Bounds from concavity in the Hubbard model on the triangular tube at n = 2/3

Spin-½ electrons move on an infinite one-dimensional lattice with sites A, B and C in each cell. Each cell's bonds, with the far end's cell offset in brackets, are of two types:
  α (legs): A–A(1), B–B(1), C–C(1)
  β (rungs): A–B, A–C, B–C
Each site has four bonds.

  H = −Σ_bonds t T_ij + Σ_sites U d_i,

with T_ij = Σ_σ (c†_iσ c_jσ + h.c.), n_i = n_i↑ + n_i↓ and d_i = n_i↑ n_i↓. Here t = 1 and U = 12. There are n = 2/3 electrons per site, or 2 per cell, and e is the ground-state energy per site. What do energy bounds at other values of U prove about w = ⟨∂H/∂U⟩ per site, in any ground state at U = 12?

Bounds on e and w are rounded outwards (lower ones down, upper ones up). Gaps come from the printed numbers.

Here w = ⟨d_i⟩, averaged over equivalent terms. The ground state at U = 12 is a trial state at any other U, so e(U) ≤ e(12) + (U − 12)w. A lower bound at a larger U therefore limits w from below, and one at a smaller U from above.

Lower bounds come from Anderson's argument. In a symmetry-averaged state equivalent terms have equal means, so one cell of H − μ Σ n_i has the same mean as any cluster operator h with the same total coefficient for each type of term. That mean is at least the lowest level of h over all particle numbers. All sites are equivalent. The coefficients are optimized on the sites A0 B0 C0 A1, and then on A0 B0 C0 A1 B1 C1 A2 B2, there with T_ij and S_i·S_j allowed on further pairs (S_i the spin at i), in 9 s a point. Sites are named by position, so B1 is site B of cell 1. Upper bounds are from matrix-product states of bond dimension up to 56. The gap between the two is given relative to the energy that the upper bound gains over uncorrelated sites, filled at random so as to minimize just the on-site terms. These have energy 0.

At U = 12, with sites numbered from 1 as listed, the coefficients on four sites, at μ = 0.98, round to
  h = −3 T_14 − 2.71(T_12 + T_13)/2 − 0.29 T_23 + 19.6 d_1 + 7.16(d_2 + d_3)/2 + 9.24 d_4 − 1.32 n_1 − 1.16(n_2 + n_3)/2 − 0.46 n_4.
With 0, 1, 2, … electrons the lowest levels are about 0.00, −4.53, −6.578, −6.580, −5.99, −2.86, 0.41, 10.77, 30.12. The proved minimum gives e ≥ [−6.5799 + 0.98 × 2]/3 ≥ −1.540.

At U = 24, the coefficients on four sites, at μ = 1.45, round to
  h = −3 T_14 − 2.76(T_12 + T_13)/2 − 0.24 T_23 + 37.02 d_1 + 16.37(d_2 + d_3)/2 + 18.61 d_4 − 2.29 n_1 − 1.09(n_2 + n_3)/2 − 0.97 n_4.
The levels are about 0.00, −5.25, −7.022, −7.023, −6.04, 1.56, 9.42, 27.93, 63.30. The proved minimum gives e ≥ [−7.0231 + 1.45 × 2]/3 ≥ −1.375. A separate certificate, not shown, has less rounded coefficients, and its own minimum over all particle numbers gives −1.374.

The table's other lower bounds, including all those on 8 sites, come from separate certificates that are not shown. Unless stated otherwise, what follows uses the better lower bound in each row.
U | lower bound, 4 sites | lower bound, 8 sites | upper bound | gap
0 | −2.193 | −1.561 | – | –
3 | −1.926 | −1.330 | – | –
6 | −1.746 | −1.193 | −1.047 | 14%
9 | −1.625 | −1.110 | – | –
12 | −1.540 | −1.058 | −0.935 | 13%
18 | −1.435 | −1.000 | – | –
24 | −1.374 | −0.969 | −0.857 | 13%
36 | −1.309 | −0.937 | – | –
48 | −1.274 | −0.921 | – | –

The chords from U = 12 are:
  to 0: w ≤ (−0.935 + 1.561)/12 ≤ 0.053
  to 3: w ≤ (−0.935 + 1.330)/9 ≤ 0.044
  to 6: w ≤ (−0.935 + 1.193)/6 ≤ 0.043
  to 9: w ≤ (−0.935 + 1.110)/3 ≤ 0.059
  to 18: w ≥ (−1.000 + 0.935)/6 ≥ −0.011
  to 24: w ≥ (−0.969 + 0.935)/12 ≥ −0.003
  to 36: w ≥ (−0.937 + 0.935)/24 ≥ −0.001
  to 48: w ≥ (−0.921 + 0.935)/36 ≥ 0.000
So 0.000 ≤ w ≤ 0.043, from U = 48 and 6. The trial state has 0.012 (uncertified). With four sites the range is −0.010 to 0.105. The short chord to 18 is not the best, and over so small a step the gap 0.123 amounts to 0.021 in w. The lower limit adds nothing to the obvious w ≥ 0.

At U = 6 the best chords go to 24 and 0: w ≥ (−0.969 + 1.047)/18 ≥ 0.004 and w ≤ (−1.047 + 1.561)/6 ≤ 0.086, against 0.030 in the trial state.
At U = 24 the best chords go to 48 and 12: w ≥ (−0.921 + 0.857)/24 ≥ −0.003 and w ≤ (−0.857 + 1.058)/12 ≤ 0.017, against 0.003 in the trial state.
These two ranges overlap, so they do not prove that w changes at all. Concavity also fills in the table: e(15) is at least the average of −1.058 and −1.000, so at least −1.029, and at most −0.935 + 3 × (0.043) ≤ −0.806.